Charge transfer with five strictly correlated electrons on 9 sites of a square lattice

A finite lattice model has five electrons, at most two per site. The sites are A (2,0), B (0,1), C (1,1), D (2,1), E (4,1), F (2,2), G (4,2), H (3,3), J (4,3):

      A
  B C D   E
      F   G
        H J

The Coulomb pair energy 60/r is rounded to w = 60, 42, 30, 27, 21, 20, 19, 17, 15, 15, 13 at squared distances r² = 1, 2, 4, 5, 8, 9, 10, 13, 16, 17, 20. A pair on one site has w = 120. For 0 ≤ x ≤ 1 the mean occupations are ρ = A 0.6, B 0.7, C 1.5 − x, D 0.7, E 0.3, F 0.6, G 0.3, H 0.3, J x. A plan is a mixture of configurations (lists of occupied sites) with these means, and V(x) is the least mean repulsion of any plan.

The pair energies are
    A   B   C   D   E   F   G   H   J
A 120  27  42  60  27  30  21  19  17
B     120  60  30  15  27  15  17  13
C         120  60  20  42  19  21  17
D             120  30  60  27  27  21
E                 120  27  60  27  30
F                     120  30  42  27
G                         120  42  60
H                             120  60
J                                 120

Lower bounds. For a potential u on the sites, let c be the least of repulsion minus summed u over the 882 configurations. Averaging over a plan gives V(x) ≥ c + Σ u_i ρ_i(x), a line of slope u_J − u_C. Each u below is optimal at the stated x, and a configuration that attains c is in brackets.
1. At x = 0, u = (84, 97, 197, 143, 17, 93, 12, 18, 0) has c = 492 − 668 = −176 (ABCCF) and Σuρ = 583.8 − 197x, so V ≥ 407.8 − 197x.
2. At x = 1, u = (32, 23, 67, 77, 0, 51, 26, 30, 34) has c = 302 − 207 = 95 (ABCFJ) and Σuρ = 237.1 − 33x, so V ≥ 332.1 − 33x.
3. Lines 1 and 2 cross at x ≈ 0.46, where u = (51, 32, 126, 106, 0, 61, 11, 11, 0) has c = 347 − 315 = 32 (ABCDJ) and Σuρ = 359.4 − 126x, so V ≥ 391.4 − 126x.
4. Lines 1 and 3 cross at x ≈ 0.23, where u = (70, 51, 145, 125, 14, 80, 11, 16, 0) has c = 363 − 407 = −44 (ABCDH) and Σuρ = 443 − 145x, so V ≥ 399 − 145x.
5. Lines 2 and 3 cross at x ≈ 0.64, where u = (42, 23, 87, 97, 0, 61, 11, 11, 0) has c = 313 − 224 = 89 (ABCFG) and Σuρ = 282.9 − 87x, so V ≥ 371.9 − 87x.
6. Lines 1 and 4 cross at x ≈ 0.17, where u = (70, 87, 181, 125, 14, 80, 11, 16, 0) has c = 363 − 479 = −116 (ABCDH) and Σuρ = 522.2 − 181x, so V ≥ 406.2 − 181x.
7. Lines 2 and 5 cross at x ≈ 0.74, where u = (42, 23, 87, 97, 0, 61, 26, 29, 33) has c = 302 − 246 = 56 (ABCFJ) and Σuρ = 292.8 − 54x, so V ≥ 348.8 − 54x.
8. Lines 2 and 7 cross at x ≈ 0.80, where u = (41, 23, 86, 96, 0, 61, 26, 30, 34) has c = 302 − 245 = 57 (ABCFJ) and Σuρ = 290.3 − 52x, so V ≥ 347.3 − 52x.

Upper bounds. At both ends, and wherever the highest line changes, a plan attains it:
x = 0: 0.3 ACCFG + 0.2 ABCDH + 0.2 BCDEF + 0.1 ABCDF + 0.1 BCCDE + 0.1 BCCDH costs 0.3·407 + 0.2·363 + 0.2·371 + 0.1·438 + 0.1·475 + 0.1·476 = 407.8.
Lines 1 and 6, x = 1.6/16 = 0.1: 0.3 ABCDH + 0.3 ACCFG + 0.3 BCDEF + 0.1 BCCDJ costs 0.3·363 + 0.3·407 + 0.3·371 + 0.1·458 = 388.1.
Lines 6 and 4, x = 7.2/36 = 0.2: 0.3 ACCFG + 0.2 ABCDH + 0.2 BCDEF + 0.1 ABCDJ + 0.1 BCDEH + 0.1 BCDFJ costs 0.3·407 + 0.2·363 + 0.2·371 + 0.1·347 + 0.1·307 + 0.1·357 = 370.
Lines 4 and 3, x = 7.6/19 = 0.4: 0.3 BCDEH + 0.2 ABCFG + 0.2 ACDFJ + 0.1 ABCDJ + 0.1 ACCFG + 0.1 BCDFJ costs 0.3·307 + 0.2·313 + 0.2·376 + 0.1·347 + 0.1·407 + 0.1·357 = 341.
Lines 3 and 5, x = 19.5/39 = 0.5: 0.3 ACDFJ + 0.2 ABCFG + 0.2 BCDEH + 0.1 ABCFJ + 0.1 BCDEJ + 0.1 BCDGH costs 0.3·376 + 0.2·313 + 0.2·307 + 0.1·302 + 0.1·296 + 0.1·318 = 328.4.
Lines 5 and 7, x = 23.1/33 = 0.7: 0.3 BCDGH + 0.2 ABDFJ + 0.2 ACEFJ + 0.1 ABCFJ + 0.1 ACDFJ + 0.1 BCDEJ costs 0.3·318 + 0.2·312 + 0.2·279 + 0.1·302 + 0.1·376 + 0.1·296 = 311.
Lines 7 and 8, x = 1.5/2 = 0.75: 0.25 ABDFJ + 0.25 BCDGH + 0.2 ACEFJ + 0.1 BCDEJ + 0.05 ABCFJ + 0.05 ACDHJ + 0.05 ACFGJ + 0.05 BCDFJ costs 0.25·312 + 0.25·318 + 0.2·279 + 0.1·296 + 0.05·302 + 0.05·344 + 0.05·305 + 0.05·357 = 308.3.
Lines 8 and 2, x = 15.2/19 = 0.8: 0.3 ABDFJ + 0.2 ACEFJ + 0.2 BCDGH + 0.1 ACFGJ + 0.1 BCDEJ + 0.1 BCDHJ costs 0.3·312 + 0.2·279 + 0.2·318 + 0.1·305 + 0.1·296 + 0.1·326 = 305.7.
x = 1: 0.3 ACFGJ + 0.2 ABDHJ + 0.2 BDEFJ + 0.1 ABDFJ + 0.1 BCDEJ + 0.1 BCDHJ costs 0.3·305 + 0.2·291 + 0.2·280 + 0.1·312 + 0.1·296 + 0.1·326 = 299.1.
Mixing neighbouring plans attains it in between, so V is exact throughout. Its greatest sag below its end-to-end chord is 25.05, and relative to that the largest gap was 65% with 2 lines, 21% with 3 or 4, 4.9% with 5 or 6 and 0.36% with 7.

At a kink two potentials are optimal, so their difference stops a combination of counts n from fluctuating:
x | slope | in every optimal plan
0.1 | −197 → −181 | 18n(J) + 17n(G) + 16n(H) + 15n(E) + 8n(B) + 5n(F) + 4n(A) + 2n(C) = 30, and also n(AEJ) = 1
0.2 | −181 → −145 | n(BC) = 2
0.4 | −145 → −126 | 19n(GJ) + 14n(H) + 5n(E) = 19, and also n(EGJ) = 1
0.5 | −126 → −87 | 13n(C) + 3n(ABD) = 19
0.7 | −87 → −54 | 11n(J) + 6n(H) + 5n(G) = 11, and also n(GJ) = 1
0.75 | −54 → −52 | n(HJ) − n(ACD) = −1
0.8 | −52 → −33 | 19n(CD) + 10n(F) + 9n(A) = 38, and also n(ACD) = 2
For any bias b between −126 and −87, V(x) − bx is least at x = 0.5.